⁵⁹Cu in the p3/2–f5/2–p1/2 shell model with pairing and quadrupole forces, spin 5/2

⁵⁹Cu is modelled as one proton and two neutrons outside an inert ⁵⁶Ni core, in the finite basis of the orbits 1p3/2, 0f5/2 and 1p1/2 at ε = 0, 0.8 and 1.1 MeV. They interact only through isovector pairing of time-reversed states, with G = 0.3 MeV (so that a J = 0 pair in one orbit gains (j + ½)G), and the force −0.1 MeV·(r₁r₂/b²)² P₂(cos θ₁₂) between distinct nucleons, for oscillator orbitals of length b. Bound E, the lowest of the 32 levels with spin I = 5/2.

Bounds are rounded outwards (lower ones down, upper ones up). Gaps come from the printed numbers, and each set of other percentages is rounded to sum to 100%, counting any unlisted rest.

Diagonal elements of the interaction V, in MeV:
p3/2–p3/2, J = 0…3: −1.00, −0.08, 0.24, −0.08
p3/2–f5/2, J = 1…4: −0.35, 0.10, 0.20, −0.15 (T = 0) and −0.30, −0.01, 0.31, −0.08 (T = 1)
p3/2–p1/2, J = 1, 2: −0.41, −0.08 (T = 0) and 0.41, 0.08 (T = 1)
f5/2–f5/2, J = 0…5: −1.36, −0.30, −0.05, 0.19, 0.23, −0.17
f5/2–p1/2, J = 2, 3: 0.06, −0.28 (T = 0) and −0.06, 0.28 (T = 1)
p1/2–p1/2, J = 0, 1: −0.30, 0
Between J = 0 pairs in p3/2, f5/2, p1/2, V ≈ [−1.00, −0.83, −1.00; −0.83, −1.36, −1.00; −1.00, −1.00, −0.30].

Average over all determinants of protons (p3/2)¹, neutrons (p3/2)². Pair counts times means of the unrounded V, isospin 0 then 1, are 1.25·(−0.081) + 1.75·0.035 for p3/2–p3/2. With Σε = 0, this centroid, taken without regard to spin, is −0.04.

H is the sum over 3 pairs of V + (ε₁ + ε₂)/2, whose lowest eigenvalues, with their (J, T), are at least −2.287 (0, 1), −0.557 (1, 0), −0.399 (1, 0) and −0.191 (2, 1). So E ≥ 3·(−2.287) ≥ −6.87.

Minimizing ⟨H⟩ over two-body density matrices that obey necessary conditions gives a lower bound. Coupled to good angular momentum, the matrix has 63 entries, with ⟨I²⟩ = 35/4 (which fixes the spin only on average) and ⟨T²⟩ ≥ 3/4. D, Q and G require ⟨O†O⟩ ≥ 0 for O = aa, a†a† and a†a, and T1 and T2 require ⟨O†O + OO†⟩ ≥ 0 for a†a†a† and a†a†a, in blocks labelled by the rank and isospin of O. Where a row's optimum clearly violates a block not yet imposed, one is named.
conditions | blocks, largest size | E ≥ | gap | violated eigenvalue | time
D | 10, 5 | −4.31 | 169% | G(1, 0): −0.15 | 20 ms
DQ | 20, 5 | −4.31 | 169% | G(1, 0): −0.15 | 30 ms
DG | 22, 8 | −3.24 | 101% | T2(5/2, 1/2): −0.048 | 40 ms
DQG | 32, 8 | −3.24 | 101% | T2(5/2, 1/2): −0.048 | 50 ms
+T1 | 45, 22 | −3.24 | 101% | T2(5/2, 1/2): −0.048 | 0.1 s
+T2 | 60, 66 | −2.91 | 81% | – | 0.7 s
From above, diagonalization (79 states, 10 ms) gives −1.63. So −2.91 ≤ E ≤ −1.63 MeV, with the lower bound from the +T2 row, whose own certificate isn't printed. Gaps to that upper bound are shares of 1.59 MeV, the trial state's gain below the centroid.

In the trial state, the DQG certificate's squares make up its gap of 1.61 MeV (D 66%, G 34%). Of its 12 G blocks, these matter most. Listed, from unrounded values, are the lowest eigenvalue at the DQ optimum, the MeV lost if the block is dropped, its squares' value in the trial state, and the main transitions in its leading square.
block | eigenvalue | loss | value | transitions
(1, 0) | −0.15 | 0.16 | 0.22 | 86% p1/2→p1/2, 6% p1/2→p3/2
(2, 0) | −0.13 | 0.072 | 0.27 | 25% f5/2→p1/2, 25% p1/2→f5/2, 22% p1/2→p3/2
(3, 0) | −0.15 | 0.042 | 0.06 | 98% p3/2→p3/2

The orbits' occupations (uncertified), and the number of pairs in the fullest J = 0 isotriplet:
optimum | p3/2 | f5/2 | p1/2 | pairs
DQ | 1.17 | 1.37 | 0.46 | 2.15
DQG | 1.56 | 1.08 | 0.36 | 1.53
+T1 | 1.56 | 1.08 | 0.36 | 1.53
+T2 | 1.64 | 0.97 | 0.39 | 1.34
diagonalization | 1.22 | 1.41 | 0.37 | 0.89

The lowest level of each of these spins, with the same H, has these two lower bounds and upper bound:
I | DQG | +T2 | E ≤
1/2 | −3.73 | −3.53 | −1.91
3/2 | −3.59 | −3.32 | −2.51
5/2 | −3.24 | −2.91 | −1.63
7/2 | −2.58 | −2.29 | −0.35
9/2 | −1.69 | −1.43 | 0.31
11/2 | −0.48 | −0.29 | 0.46
13/2 | 1.17 | 1.19 | 1.20
These figures can't order I = 1/2 or 5/2 against I = 3/2. Above the I = 3/2 level, I = 7/2 lies at 0.22 to 2.97, I = 9/2 lies at 1.08 to 3.63 and I = 11/2 lies at 2.22 to 3.78 MeV, and I = 13/2 lies above it too. A mixture of the I = 3/2 and 13/2 trial states has the same ⟨I²⟩ as I = 5/2 and an energy of at most −2.09, so no further positivity condition could lift that spin's bound above that energy.